Exactly solvable pieces for the spin-1 Heisenberg model on a 1/4-depleted simple cubic lattice, J = (1/2, 1, 1, −1/2)

Spins 1 sit on an infinite simple cubic lattice with 1/4 of its sites removed. Its 3D cell has six sites (A1, A2, B1, B2, C1, C2), and B2(1,0,1) is B2 shifted by (1,0,1) cells. Each cell's twelve bonds form four symmetry classes:
class 1, J₁ = 1/2: A1–B1, A1–B2(1,0,1), A2–B1, A2–B2(0,−1,1) (making chains)
class 2, J₂ = 1: B1–C1, B1–C2, B2–C1, B2–C2 (making squares)
class 3, J₃ = 1: A1–A2(1,0,0), A1–A2(0,1,0) (making chains)
class 4, J₄ = −1/2: C1–C2(−1,0,0), C1–C2(0,−1,0) (making chains)
H = Σ J Sᵢ·Sⱼ counts each bond once, with ħ = 1. Bound the ground-state energy per site, e.

Decimal bounds are rounded outwards (lower ones down, upper ones up). Gaps and percentages come from the printed numbers.

Let cₖ be the mean of ⟨S·S⟩ over class k. The classes have 2/3, 2/3, 1/3 and 1/3 bonds per site, so e = (1/3)c₁ + (2/3)c₂ + (1/3)c₃ − (1/6)c₄. An operator inequality on a small piece, averaged over its symmetry copies, constrains c₁, c₂, c₃ and c₄ in any state. Minimizing e under such constraints gives a lower bound. A piece's sites are numbered as listed, and a sum of spins shares its letter with its quantum number.

Single bonds allow −2 ≤ c₁, c₂, c₃, c₄ ≤ 1, so e ≥ −17/6, with the optimum c = (−2, −2, −2, 1).

Stars.
(a) On the two-arm star {B1, C1, C2}, K = S₂+S₃ and T = S₁+K give S₁·K = (1/2)T(T+1) − (1/2)K(K+1) − 1, with minimum −3 at (K, T) = (2, 1) (next −2 at (1, 0), then −1 at (1, 1) and (2, 2)). Its two bonds of class 2 give 2c₂ ≥ −3, which the last optimum's −4 violates.
(b) On the three-arm star {A1, B1, A2(1,0,0), A2(0,1,0)}, K = S₂+S₃+S₄ and T = S₁+K give S₁·K = (1/2)T(T+1) − (1/2)K(K+1) − 1, with minimum −4 at (K, T) = (3, 2) (next −3 at (2, 1), then −2 at (1, 0)). Its bonds 1–2 (class 1) and 1–3, 1–4 (class 3) give c₁ + 2c₃ ≥ −4, which the last optimum's −6 violates.
(c) The three-arm star {B1, A1, C1, C2} has the levels of (b). Its bonds 1–2 (class 1) and 1–3, 1–4 (class 2) give c₁ + 2c₂ ≥ −4, which the last optimum's −6 violates.
By c₄ ≤ 1, (a), (b) and (c), e = (1/6)(−c₄) + (1/6)(2c₂) + (1/6)(c₁ + 2c₃) + (1/6)(c₁ + 2c₂) ≥ −1/6 − 1/2 − 2/3 − 2/3 = −2, now at c = (−1, −3/2, −3/2, 1).

Complete multipartite pieces.
(d) On the square {B1, B2, C1, C2} (opposite corners first), K = S₁+S₂, L = S₃+S₄ and T = K+L give K·L = (1/2)T(T+1) − (1/2)L(L+1) − (1/2)K(K+1), with minimum −6 at (K, L, T) = (2, 2, 0) (next −5 at (2, 2, 1)). Its four bonds of class 2 give 4c₂ ≥ −6, which the last optimum's −6 just meets.
They gain nothing, as c = (−1, −3/2, −3/2, 1) still satisfies the one inequality kept for these pieces.

Trial states give upper bounds.
Point the spins in a plane, with A1 at 0°, A2 at 90°, B1 at 225°, B2 at 225°, C1 at 25°, C2 at 65°, and turn them by 90°, 90° and 180° per cell along the three axes. Then c₁ = cos 135°, c₂ = cos 160°, c₃ = cos 180° and c₄ = cos 50°, so e ≤ −1.3026.
Put A2, C1 and C2 down and A1, B1 and B2 up in every cell. Then 2 of 4, 4 of 4, 2 of 2 and 0 of 2 bonds are antiparallel, so c = (0, −1, −1, 1) and e ≤ −7/6 < −1.1666.
On each antiparallel bond of class 2 or 3, with i up and j down, now apply exp(−2iθ SˣᵢSʸⱼ), and write s = sin θ, u = cos θ. These gates commute, and a partner of spin S shortens a site's mean spin by u^(2S). Summing 2S over a site's partners gives m = 4. With g = uᵐ⁻¹, a gated bond's ⟨S·S⟩ is multiplied by gᵢgⱼ + s(gᵢ + gⱼ), and any other's by u^(2S) for each partner that its ends don't share:
  c₁ = 0
  c₂ = −u⁶ − 2su³
  c₃ = −u⁶ − 2su³
  c₄ = u⁸
At s = 0.23, c ≈ (0, −1.2735, −1.2735, 0.8046) and e ≤ −1.4076.
Or isolate the bond {A1, A2(0,1,0)} and the square {B1, B2, C1, C2}, repeated in every cell. Rotation-averaged ground states make all other bonds vanish. On {B1, B2, C1, C2}, the levels are those of (d). So e ≤ (−2 − 6)/6 = −4/3 < −1.3333.

Each row keeps the pieces above it, except in the last column. Gaps run from the exact fractions above to the −1.4076 of the gated state, relative to its magnitude.
pieces added | inequalities kept for these pieces (the strongest for each left side) | e ≥ | gap | e ≥ from these and single bonds
single bonds | 8 | −2.8334 | 101% | −2.8334
stars | 13 | −2.0000 | 42% | −2.0000
complete multipartite pieces | 1 | −2.0000 | 42% | −2.5000
The last column also rests on:
  for complete multipartite pieces, e = (1/3)c₁ + (1/3)c₃ + (1/6)(−c₄) + (1/6)(4c₂) ≥ −2/3 − 2/3 − 1/6 − 1 = −5/2
Of the inequalities kept in all rows together, ten aren't printed above, as no bound in the table needs them.

So −2.0000 ≤ e ≤ −1.4076. The gated state leaves slack 0.1954 in c₄ ≤ 1, 0.4530 in (a), 1.4530 in (b) and 1.4530 in (c). Multiplied by 1/6, 1/6, 1/6 and 1/6, that is 5%, 13%, 41% and 41% of the gap of 0.5924. With e ≤ −1.4076, the inequalities above force −1.500 ≤ c₂ ≤ −0.361; c₃ ≤ 0.278.